Lower bounds from spin-reflection positivity for a C₁₂H₁₂ non-Kekulé diradical with one square in the Pariser–Parr–Pople model

The molecule is C₁₂H₁₂, with the SMILES [CH2]C(=C)C(=CC=C)C1=CC([CH2])=C1. Its 12 carbons, numbered in that order, have one π orbital each, and the 12 bonds are 1–2–3, 4–5–6–7, 8–9–10–11, 2–4, 4–8, 8–12 and 10–12. The Hamiltonian is H = −t Σ hᵢⱼ + U Σ nᵢ↑nᵢ↓ + Σ Vᵢⱼ(nᵢ − 1)(nⱼ − 1), where hᵢⱼ = Σσ (c†ᵢσ cⱼσ + h.c.) hops along a bond. Here t = 2.4 eV and U = 11.13 eV. The geometry is idealized as flat, with bonds of 1.4 Å, regular rings, radial bonds from the rings and 120° angles in the chains; 1–2–4–5, 2–4–5–6, 2–4–8–9 and 4–5–6–7 are trans. The last sum has each pair of atoms once. At r Å apart, Vᵢⱼ is the Mataga–Nishimoto form U/(1 + Ur/14.4) rounded to 0.01 eV, which at the shortest distances gives 5.35 eV at 1.40 Å, 4.40 eV at 1.98 Å and 3.87 eV at 2.425 Å.

E(M) is the lowest energy of this finite lattice model with 12 π electrons and Sᶻ = M, that is, with total spin at least M. We certify these energies and the spin gap.

Bounds are rounded outwards (lower ones down, upper ones up), unless marked ≈. Differences and percentages come from the printed numbers, and errors marked < are rounded up.

Atoms 1, 3, 4, 6, 9, 11 and 12 form one sublattice, against five in the other, and we start from half the difference, M = 1. Exchange particles and holes for the down spins, with a sign on one sublattice. A state becomes a 792×792 matrix W, indexed by the occupations a of seven up electrons and b of seven down holes. H acts as L(W) = TW + WT + D∘W, where T is the spinless hopping, ∘ multiplies entries, and D(a, b) = ½Σᵢⱼ Vᵢⱼ(aᵢ − bᵢ)(aⱼ − bⱼ) with Vᵢᵢ = 11.13 eV. Moving one electron from atom 1 to 2 costs D = 11.13 − 5.35 = 5.78 eV. The matrix V has no eigenvalue below 4.51 eV, so the cross term −a·Vb is minus a Gram matrix.

Replacing a Hermitian W by |W| can't raise that term and changes no other, so some lowest state has W₀ ⪰ 0 (Lieb). If W ≻ 0 and L(W) ⪰ eW, then E(1) tr(W₀W) = tr(W₀L(W)) ≥ e tr(W₀W). This matrix form of Barta's bound needs only 792×792 factorizations for 627,264 amplitudes. The Hückel levels are ±5.671, ±4.484, ±3.394, ±2.145, ±0.860 and 0 (twice) eV. W = 1 has L(W) = 2T, so the lowest seven give e ≈ 2×(−16.554) = −33.108 eV. The best determinant found gives −18.23197 eV and a converged Lanczos vector −20.07937 eV. Errors below are measured from the latter, as shares of the correlation energy between the two, 1.84740 eV.

The matrix exp(−βT) is a projected spin-density-wave state, and multiplying its entries by exp(−gD), a Jastrow factor, keeps it positive (β and g are in 1/eV). With tr W² = 1 and δ = 10⁻⁷ added to the diagonal, the largest e and the Rayleigh quotient bracket E(1) (a dash is below −100):

β | g = 0 | g = 0.02 | g = 0.05 | g = 0.07 | g = 0.1
0.15 | [−24.1, −14.9] | [−24.7, −14.0] | [−25.6, −12.6] | [−26.2, −11.6] | [−27.0, −10.2]
0.3 | [−77, −18.2] | [−29.9, −18.2] | [−22.2, −17.7] | [−22.9, −17.0] | [−23.9, −15.8]
0.4 | [–, −18.3] | [−62, −18.7] | [−22.0, −18.8] | [−21.7, −18.5] | [−22.8, −17.5]
0.7 | [–, −17.3] | [–, −18.4] | [−39, −19.34] | [−26.2, −19.54] | [−22.8, −19.27]
1.5 | [–, −16.3] | [–, −17.6] | [−67, −18.9] | [−49, −19.44] | [−38, −19.56]
3 | [–, −16.0] | [–, −17.3] | [−96, −18.7] | [−88, −19.28] | [−88, −19.48]

The best lower bound here, at β = 0.4 and g = 0.07, errs by 88%, and the best upper bound, at β = 1.5 and g = 0.1, by 28%. The latter state's own lower bound is worse than that of W = 1. Lanczos vectors grown from W = 1 needn't be positive, so δ is tuned for their lower bounds.

steps | least eigenvalue of W | δ | E(1) ≥ | error | E(1) ≤ | error
4 | −0.03 | 0.1 | −26.05 | 323% | −16.667 | 185%
8 | −0.008 | 0.1 | −22.99 | 158% | −19.427 | 35%
12 | −0.01 | 0.3 | −26.84 | 366% | −19.876 | 11%
16 | −0.005 | 0.1 | −27.24 | 388% | −20.028 | 2.8%
24 | −7×10⁻⁴ | 0.01 | −24.47 | 238% | −20.0777 | 0.090%
32 | −7×10⁻⁵ | 0.001 | −21.97 | 102% | −20.07933 | 0.0022%
48 | −10⁻⁶ | 10⁻⁵ | −20.166 | 4.7% | −20.07937 | <0.0006%

After 120 Lanczos steps, W's eigenvalues begin 0.819, 0.282, 0.225, 0.188 and 0.181, and one of the 792 is below 10⁻⁷. With δ = 10⁻⁹ it proves −20.07939 ≤ E(1) ≤ −20.07937 eV, in 11 s. Other sectors go the same way.

M | size of W | free electrons | E(M) ≥ | E(M) ≤ | E(M) − E(M − 1)
0 | 924 | −33.108 | −20.0794 | −20.0793 | –
1 | 792 | −33.108 | −20.0794 | −20.0793 | [−0.0001, 0.0001]
2 | 495 | −31.388 | −19.1070 | −19.1069 | [0.9723, 0.9725]
3 | 220 | −27.098 | −16.4322 | −16.4321 | [2.6747, 2.6749]
4 | 66 | −20.310 | −12.3507 | −12.3506 | [4.0814, 4.0816]
5 | 12 | −11.342 | −6.8082 | −6.8081 | [5.5424, 5.5426]
6 | 1 | 0.000 | 0.0000 | 0.0000 | [6.8081, 6.8082]

So E(1) belongs to a triplet, no state lies more than 0.0001 eV below it, and the lowest state of higher spin is 0.9723 to 0.9725 eV above it, against 1.720 eV for free electrons.